Grand potential of free fermions on a two-dimensional net with coordination 2 and 5 at T = 1

The infinite net has sites A, B and C in each cell (r₁,r₂). The bonds are A–A(0,1), A–B, A–C(−1,−1), A–C(−1,1), B–C, C–C(0,1) and their translates, where a bare letter means cell 0. Spinless fermions hop with the one-particle matrix h, whose elements are −1 on every bond, with site energies 1 on A, C and −1 on B measured from the chemical potential. With Boltzmann's constant 1, bound W = 1/6 − T ln 2 − Ω, where Ω is the grand potential per site.

Bounds are rounded outwards (lower ones down, upper ones up), and the gaps between them come from the printed numbers.

Over h's eigenvalues ε, Ω = ⟨ε⟩/2 − T⟨ln 2cosh(ε/2T)⟩. So W is the mean of g(x) = ln cosh((1/2)√x) over the spectrum of x = h². As a sum of T ln(1 + x/ν²) over Matsubara frequencies ν, g has derivatives of alternating sign. The absolute entries of h map the site weights (2, 1, 2) to (11, 5, 11), at most 11/2 times as much, so x ≤ 121/4.

Summing the squares in a row of hᵏ gives the diagonal of h²ᵏ.
At A and C, h²: 6×1² = 6; h⁴: 6² + 4² + 8×2² + 5×1² = 89; h⁶: 4×17² + 14² + 12² + 7² + 4×6² + 5×4² + 6×2² + 9×1² = 1802; h⁸: 89² + 84² + 4×56² + 4×50² + 2×18² + 2×17² + 4×16² + 14² + 6×8² + 2×6² + 2×5² + 10×4² + 4×3² + 5×2² + 4×1² = 40693.
At B, h²: 3×1² = 3; h⁴: 3² + 8×1² = 17; h⁶: 2×7² + 2×4² + 3² + 10×2² + 12×1² = 191; h⁸: 4×18² + 5×17² + 4×8² + 20×4² + 4×2² + 4×1² = 3337.

For k = 0, 1, …, the moments mₖ = ⟨xᵏ⟩ begin 1, 5, 65, 1265, 28241, 2005735/3, 16339605, 407363157. The means of (121/4 − x)xᵏ begin 101/4, 345/4, 2805/4, 40101/4, 2228543/12, 46618675/12.

A Gauss, Radau or Lobatto rule replaces the spectrum by a few weighted nodes with the same moments up to order K, fixing none, one or both ends of x's range as nodes. The others are the roots of a polynomial that is orthogonal under the weight which vanishes at those ends. The rule integrates a Hermite interpolant of g, whose remainder has one sign, so rules with a node at 0 give lower bounds and the others upper bounds.
K = 1: Lobatto gives (101/121) g(0) + (20/121) g(121/4), so W ≥ 0.340.
   Gauss gives g(5), so W ≤ 0.527.
K = 2: Radau gives (8/13) g(0) + (5/13) g(13), so W ≥ 0.437.
   Radau gives 0.9410 g(345/101) + 0.05904 g(121/4) ≈ 0.355 + 0.122, so W ≤ 0.477.
K = 3: Lobatto gives 0.4840 g(0) + 0.4796 g(187/23) + 0.03639 g(121/4) ≈ 0 + 0.378 + 0.075, so W ≥ 0.453.
   Gauss, from the roots of 2x² − 47x + 105, gives (32/37) g(5/2) + (5/37) g(21) ≈ 0.2461 + 0.2173, so W ≤ 0.464.
K = 4: Radau, from the roots of 35x² − 983x + 3924, gives (107/327) g(0) + 0.57748 g(4.8186) + 0.095300 g(23.267) ≈ 0 + 0.29451 + 0.16455, so W ≥ 0.4590.
   Radau, from the roots of 13690x² − 256873x + 497235, gives 0.82331 g(2.1917) + 0.15714 g(16.572) + 0.01955 g(121/4) ≈ 0.20754 + 0.21359 + 0.04029, so W ≤ 0.4615.
K = 5: Lobatto, from the roots of x² − 24.100x + 79.707, gives 0.263463 g(0) + 0.615231 g(3.9571) + 0.109234 g(20.143) + 0.0120723 g(121/4) ≈ 0 + 0.26436 + 0.17063 + 0.02488, so W ≥ 0.45987.
   Gauss, from the roots of 14445x³ − 534955x² + 4657027x − 6785985, gives 0.74523 g(1.8183) + 0.18588 g(10.420) + 0.068888 g(24.796) ≈ 0.15792 + 0.17839 + 0.12424, so W ≤ 0.46055.

Gaps are relative to the last row's midpoint, W ≈ 0.460, and K = 9 is skipped.
K | W ≥ | W ≤ | gap/W
6 | 0.46024 | 0.46042 | 0.039%
7 | 0.460294 | 0.460344 | 0.011%
8 | 0.460314 | 0.460329 | 0.0033%
10 | 0.4603193 | 0.4603207 | 0.00030%
11 | 0.46031968 | 0.46032008 | 8.7×10⁻⁵%
These rules and 20 exact moments took 0.1 s. The high-temperature series begins 5/8 − 65/192 + 253/576 − 480097/645120 ≈ −0.01850, with growing terms from the second on. At K = 8, knowing only x ≤ 121/2 gives W ≤ 0.460337, and having no ceiling W ≤ 0.460344, which multiply the gap by 1.5 and 2.0.

The derivatives of ½√x tanh(√x/2T) and of √x alternate too. At K = 11, the first gives the energy −0.5734864 ≤ ⟨H − μN⟩ ≤ −0.5734815 per site, hence for the entropy s = (⟨H − μN⟩ − Ω)/T, 0.4133137 ≤ s ≤ 0.4133191. The second gives −0.795 ≤ Ω ≤ −0.777 at T = 0.